One electron in He₃H⁶⁺, with neighbouring nuclei 0.8 bohr apart

Nuclei of charges 1, 2, 2 and 2 are fixed with the last three 0.8 bohr from the first, along perpendicular axes. In atomic units and in the continuum, an electron has h = −∇²/2 − Σ Zₖ/rₖ. Bound its lowest level E.

Final and intermediate bounds are rounded outwards (lower ones down, upper ones up), with their coefficients and those of P rounded in the safe direction and distances between nuclei down. Gaps come from the printed bounds.

1. The united atom. With kinetic shares 1/7, 2/7, 2/7, 2/7, h is an average of atoms of charge 7, so E ≥ −7²/2 = −24.5.

2. One function on each nucleus. With K = (κ² − ∇²)/2, each 1/rₖ is K/κ on e^(−κrₖ) and at most K/(2κ) on its K-orthogonal complement (Coulomb Sturmians). In K's inner product their normalized overlap is S = (1 + κd)e^(−κd) at distance d. So h's nth level is at least −κ²/2 if Σ Zₖ + λₙ ≤ 2κ, where λₙ is the nth largest eigenvalue of SₖₗZₗ.
At κ = 4.61, S is at most 0.1174 (d = 0.8) and 0.0338 (d = 0.8√2), and λ₁ is at most the largest row sum with the weights 0.58, 1, 1, 1:
nucleus 1: 1 + (6·0.1174)/0.58 ≤ 2.215
nuclei 2, 3 and 4: 2 + 0.58·0.1174 + 4·0.0338 ≤ 2.204
As 7 + 2.215 ≤ 2·4.61, E ≥ −4.61²/2 ≥ −10.627.

3. Sharing between pairs of nuclei. Take a charge 1/3 from each end of 1–2, 1–3, 1–4 and a charge 5/6 from each end of 2–3, 2–4, 3–4, and share the kinetic energy in proportion to charge. That makes h an average of diatomics h′ with charges 7/2 and 7/2. Rounding a length down only lowers the lowest level of h′ (Lieb and Simon). Let R be a diatomic's length, and r₁ and r₂ the distances to its ends. Put ξ = (r₁ + r₂)/R, η = (r₂ − r₁)/R, x = η² and ψ = (ξ + c)^σ·e^(−pξ)P(x), with σ = 7R/(2p) − 1. Then h′ψ/ψ + 2p²/R² = (GP/P − f)/(2r₁r₂), where y = 1/(ξ + c),
f = σ[2pc + σ + 1 − 2(p(c² − 1) + cσ)y + (σ − 1)(c² − 1)y²] and GP = (1 − x)(p²P − 2P′ − 4xP″) + 4xP′.
By Barta's inequality, P > 0 and GP ≥ P·max f prove that h′ is at least −2p²/R². P comes from the power series, and a polynomial is nonnegative on [0, 1] if its coefficients' running sums are.
R = 0.8, p = 1.93: σ = 5.6/3.86 − 1 ≈ 0.45078, and c = 0.9 gives f ≤ 2.220 − 0.035y + 0.048y² ≤ 2.22 for 0 < y ≤ 1/1.9. P = 1 + 0.752x + 0.159x² has GP − 2.22P = 0.0009 + 0.0107848x + 0.6181543x² − 0.5922591x³, with running sums 0.0009, 0.0116848, 0.6298391, 0.03758. So h′ ≥ −2·1.93²/0.8² ≥ −11.641.
R = 1.13, p = 2.51: σ = 7.91/5.02 − 1 ≈ 0.57570, and c = 0.896 gives f ≤ 3.497 − 0.024y + 0.049y² ≤ 3.498 for 0 < y ≤ 1/1.896. P = 1 + 1.4x + 0.5x² + 0.08x³ has GP − 3.498P = 0.0021 + 0.02284x + 0.18091x² + 0.434118x³ − 0.504008x⁴, with running sums 0.0021, 0.02494, 0.20585, 0.639968, 0.13596. So h′ ≥ −2·2.51²/1.13² ≥ −9.868.
Hence E ≥ −(2/7)·11.641 − (5/7)·9.868 ≥ −10.375.

4. A trial state. Put (3 + 3s + s²)e^(−s) at the centre of charge, with s = 4r. Its kinetic energy is (3/22)·4², and its potential is 4·v(s), with v = 1/s − (1/s + 148/99 + 98s/99 + 4s²/11 + 2s³/27 + 2s⁴/297)e^(−2s).
Charge 1 at distance 0.8√(12/49): s ≤ 1.5836 and v ≥ 0.42328.
Charge 6 at distance 0.8√(33/49): s ≤ 2.6261 and v ≥ 0.33552.
So E ≤ (3/22)·4² − 4·(0.42328 + 6·0.33552) ≤ −7.563.

Result: −10.375 ≤ E ≤ −7.563. Relative to the trial state's total binding, 7.563, the gaps are 224% (united atom), 40.5% (Sturmians) and 37.2% (pairs of nuclei). A Gaussian basis gives −7.905 (uncertified), 2.47 above the lower bound and 0.342 below the upper. The nuclei repel by 6/0.8 + 12/(0.8√2) ≥ 18.106, so the total is at least 7.731, above the −2 of separated nuclei.

Second case. Nuclei of charges 1, 2, 2 and 2 are fixed with the last three 1.2 bohr from the first, along perpendicular axes.

1. The united atom. As in the last case.

2. One function on each nucleus.
At κ = 4.52, S is at most 0.0284 (d = 1.2) and 0.0041 (d = 1.2√2), and λ₁ is at most the largest row sum with the weights 0.17, 1, 1, 1:
nucleus 1: 1 + (6·0.0284)/0.17 ≤ 2.003
nuclei 2, 3 and 4: 2 + 0.17·0.0284 + 4·0.0041 ≤ 2.022
As 7 + 2.022 ≤ 2·4.52, E ≥ −4.52²/2 ≥ −10.216.

3. Sharing between pairs of nuclei. Take a charge 1/3 from each end of 1–2, 1–3, 1–4 and a charge 5/6 from each end of 2–3, 2–4, 3–4, and share the kinetic energy in proportion to charge. That makes h an average of diatomics h′ with charges 7/2 and 7/2. Rounding a length down only lowers the lowest level of h′ (Lieb and Simon).
R = 1.2, p = 2.63: σ = 8.4/5.26 − 1 ≈ 0.59696, and c = 0.9 gives f ≤ 3.780 − 0.044y + 0.046y² ≤ 3.78 for 0 < y ≤ 1/1.9. P = 1 + 1.56x + 0.61x² + 0.11x³ has GP − 3.78P = 0.0169 + 0.016664x + 0.023145x² + 0.74575x³ − 0.760859x⁴, with running sums 0.0169, 0.033564, 0.056709, 0.802459, 0.0416. So h′ ≥ −2·2.63²/1.2² ≥ −9.607.
R = 1.69, p = 3.46: σ = 11.83/6.92 − 1 ≈ 0.70954, and c = 0.9 gives f ≤ 5.632 + 0.027y + 0.040y² ≤ 5.658 for 0 < y ≤ 1/1.9. P = 1 + 3.15x + 2.23x² + 0.7x³ + 0.12x⁴ has GP − 5.658P = 0.0136 + 0.05624x − 0.031212x² + 0.402852x³ + 1.017512x⁴ − 1.436592x⁵, with running sums 0.0136, 0.06984, 0.038628, 0.44148, 1.458992, 0.0224. So h′ ≥ −2·3.46²/1.69² ≥ −8.384.
Hence E ≥ −(2/7)·9.607 − (5/7)·8.384 ≥ −8.734.

4. A ball around each nucleus. For any vector field F, −∇² ≥ div F − F². Take F outward, of size Z(1 − x²) with x = r/a, in disjoint balls of radius a, and zero outside. In a ball that leaves the potential −W, with W ≤ Z²(1 − x²)²/2 + 2Zx/a + Σ Zₖ/(dₖ − ax), summed over the other nuclei at distances dₖ. That sum is convex, so it lies below its chord. The resulting quartic is convex for x ≥ 0.6, and below that x² − x⁴/2 ≥ 0.82x². Outside the balls the attraction is harmonic, so it peaks on a surface, where it's below W. Hence E ≥ −max W.
Nucleus 1, a = 0.42: the chord runs from 6/1.2 = 5 to 6/0.78 ≤ 7.693, so
W ≤ 5.5 + 7.455x − x² + x⁴/2 ≤ max(5.5 + 0.6·7.455 − 0.36·0.82, 12.455) = 12.455.
Nuclei 2, 3 and 4, a = 0.78: the chord runs from 1/1.2 + 4/1.697 ≤ 3.191 to 1/0.42 + 4/0.917 ≤ 6.744, so
W ≤ 5.191 + 8.682x − 4x² + 2x⁴ ≤ max(5.191 + 0.6·8.682 − 0.36·3.28, 11.873) = 11.873.
So E ≥ −12.455.

5. A trial state. Put (3 + 3s + s²)e^(−s) at the centre of charge, with s = 3r. Its kinetic energy is (3/22)·3², and its potential is 3·v(s), with v = 1/s − (1/s + 148/99 + 98s/99 + 4s²/11 + 2s³/27 + 2s⁴/297)e^(−2s).
Charge 1 at distance 1.2√(12/49): s ≤ 1.7816 and v ≥ 0.40649.
Charge 6 at distance 1.2√(33/49): s ≤ 2.9544 and v ≥ 0.31035.
So E ≤ (3/22)·3² − 3·(0.40649 + 6·0.31035) ≤ −5.578.

Result: −8.734 ≤ E ≤ −5.578. Relative to the trial state's total binding, 5.578, the gaps are 339% (united atom), 83.1% (Sturmians), 56.6% (pairs of nuclei) and 123% (balls). A Gaussian basis gives −5.955 (uncertified). The nuclei repel by 6/1.2 + 12/(1.2√2) ≥ 12.071, so the total is at least 3.337, above the −2 of separated nuclei.

Third case. Nuclei of charges 1, 2, 2 and 2 are fixed with the last three 2 bohr from the first, along perpendicular axes.

1. The united atom. As in the last case.

2. One function on each nucleus.
At κ = 4.51, S is at most 0.0013 (d = 2) and 0.0001 (d = 2√2), and λ₁ is at most the largest row sum with the weights 0.01, 1, 1, 1:
nucleus 1: 1 + (6·0.0013)/0.01 = 1.78
nuclei 2, 3 and 4: 2 + 0.01·0.0013 + 4·0.0001 ≤ 2.001
As 7 + 2.001 ≤ 2·4.51, E ≥ −4.51²/2 ≥ −10.171.

3. A ball around each nucleus.
Nucleus 1, a = 0.7: the chord runs from 6/2 = 3 to 6/1.3 ≤ 4.616, so
W ≤ 3.5 + 4.474x − x² + x⁴/2 ≤ max(3.5 + 0.6·4.474 − 0.36·0.82, 7.474) = 7.474.
Nuclei 2, 3 and 4, a = 1.3: the chord runs from 1/2 + 4/2.828 ≤ 1.915 to 1/0.7 + 4/1.528 ≤ 4.047, so
W ≤ 3.915 + 5.209x − 4x² + 2x⁴ ≤ max(3.915 + 0.6·5.209 − 0.36·3.28, 7.124) = 7.124.
So E ≥ −7.474.

4. A trial state. Put e^(−s) at nucleus 2, with s = 2r. Its kinetic energy is (1/2)·2², and its potential is 2·v(s), with v = 1/s − (1/s + 1)e^(−2s).
Charge 2 at the centre: v = 1.
Charge 1 at distance 2: s = 4 and v ≥ 0.24958.
Charge 4 at distance 2√2: s ≤ 5.6569 and v ≥ 0.17676.
So E ≤ (1/2)·2² − 2·(2 + 0.24958 + 4·0.17676) ≤ −3.913.

Result: −7.474 ≤ E ≤ −3.913. Relative to the trial state's total binding, 3.913, the gaps are 526% (united atom), 160% (Sturmians) and 91.0% (balls). A Gaussian basis gives −4.153 (uncertified). The nuclei repel by 6/2 + 12/(2√2) ≥ 7.242, so the total is at least −0.232, above the −2 of separated nuclei.